Two electrons in an oblate quantum dot

Two electrons in a trap with frequencies 1, 1 and 1.8 have the relative Hamiltonian H = p² + ¼[x² + y² + 3.24z²] + λ/r on ℝ³, in oscillator units, with λ = 20. E₁ ≤ E₂ ≤ … are its triplet levels that are odd in z, with angular momentum 2 about that axis.

Bounds, including ρ, are rounded outwards (lower ones down, upper ones up). Gaps come from the printed numbers.

At λ = 0, the levels 1.8(i + ½) + (j + 1), with i odd and j = 2, 4, …, begin with 5.7 at (1, 2), 7.7 at (1, 4), 9.3 at (3, 2), 9.7 at (1, 6), 11.3 at (3, 4), 11.7 at (1, 8), 12.9 at (5, 2), 13.3 at (3, 6), 13.7 at (1, 10) and 14.9 at (5, 4). The tangent 20/r ≥ 30/3.75 − 10r²/3.75³ takes 0.7585 off each squared trap frequency, leaving modes 1.5753 and 0.4914. So E₁ ≥ 11.837 from 8.0000 + 1.5 × 1.5753 + 3 × 0.4914 and E₂ ≥ 12.819 from 8.0000 + 1.5 × 1.5753 + 5 × 0.4914.

Trial functions are rᵏ Y(l, m = 2) exp(−0.325r²), with θ the angle from the z axis and |l| ≤ k ≤ D. H sends rᵏ to [l(l + 1) − k(k + 1)]rᵏ⁻² + λrᵏ⁻¹ + (1.3k + 1.95)rᵏ + (−0.1725 + 0.56 cos²θ)rᵏ⁺², and between l = 3, 5 and 7, cos²θ has diagonal 1/3, 17/39, 103/221 and couplings √(4/99) and √(96/1859).

Levels rise with λ, and if Eₙ₊₁ ≥ ρ, a state with mean η < ρ and variance σ² proves Eₙ ≥ η − σ²/(ρ − η). So start from E₁₀ ≥ 14.9, and raise λ while the Ritz value of E₉ (D = 28) stays under that.
λ | Ritz values just below η | η − σ²/(ρ − η) | from here on
4 | 12.53, 12.91, 14.15, 14.45 | 14.8514 − (1.5×10⁻⁷)/(14.9 − 14.8514) | E₉ ≥ 14.851
5 | 11.30, 12.83, 13.21, 14.45 | 14.7279 − (1.4×10⁻⁸)/(14.851 − 14.7279) | E₈ ≥ 14.727
5.5 | 11.14, 11.46, 12.97, 13.36 | 14.6004 − (4.3×10⁻¹⁰)/(14.727 − 14.6004) | E₇ ≥ 14.6
9.5 | 10.86, 12.38, 12.68, 14.12 | 14.5310 − (1.8×10⁻⁸)/(14.6 − 14.5310) | E₆ ≥ 14.53
10.5 | 9.43, 11.16, 12.68, 12.98 | 14.4015 − (2.1×10⁻¹⁰)/(14.53 − 14.4015) | E₅ ≥ 14.401
15 | 10.81, 12.51, 13.98 | 14.29001 − (1.66×10⁻⁹)/(14.401 − 14.29001) | E₄ ≥ 14.29
16 | 11.11, 12.79 | 14.25802 − (1.12×10⁻¹⁰)/(14.29 − 14.25802) | E₃ ≥ 14.258

At λ = 20, take ρ = 14.258. On the lowest two Ritz vectors, each negative eigenvalue μ of H − ρ against (H − ρ)² gives one of Lehmann's lower bounds ρ + 1/μ, from E₂ down. E₁'s gap is relative to its Coulomb shift 6.55.
D | functions | E₂ | E₁ | σ² for E₁ | gap | time
4 | 2 | [11.35, 18.48] | ≤ 13.258 | 2.3 | – | 6 ms
6 | 6 | [12.22, 15.03] | ≤ 12.480 | 0.82 | – | 8 ms
8 | 12 | [12.28, 14.23] | [−17.87, 12.30] | 0.23 | 461% | 10 ms
12 | 30 | [13.67, 13.93] | [12.2487, 12.2517] | 0.0050 | 0.046% | 20 ms
16 | 56 | [13.9100, 13.9139] | [12.251129, 12.251148] | 3.6×10⁻⁵ | 0.00029% | 30 ms
24 | 132 | [13.91374867, 13.91374879] | [12.251145460, 12.251145461] | 4.1×10⁻¹⁰ | 1.5×10⁻⁸% | 80 ms
For E₁ alone, ρ = 12.819 would have served too. E₁'s trial state has weights 0.6890, 0.2590, 0.0461, 0.0054, 0.0005 in l = 3, 5, 7, 9, 11, and under 0.0001 in each other l.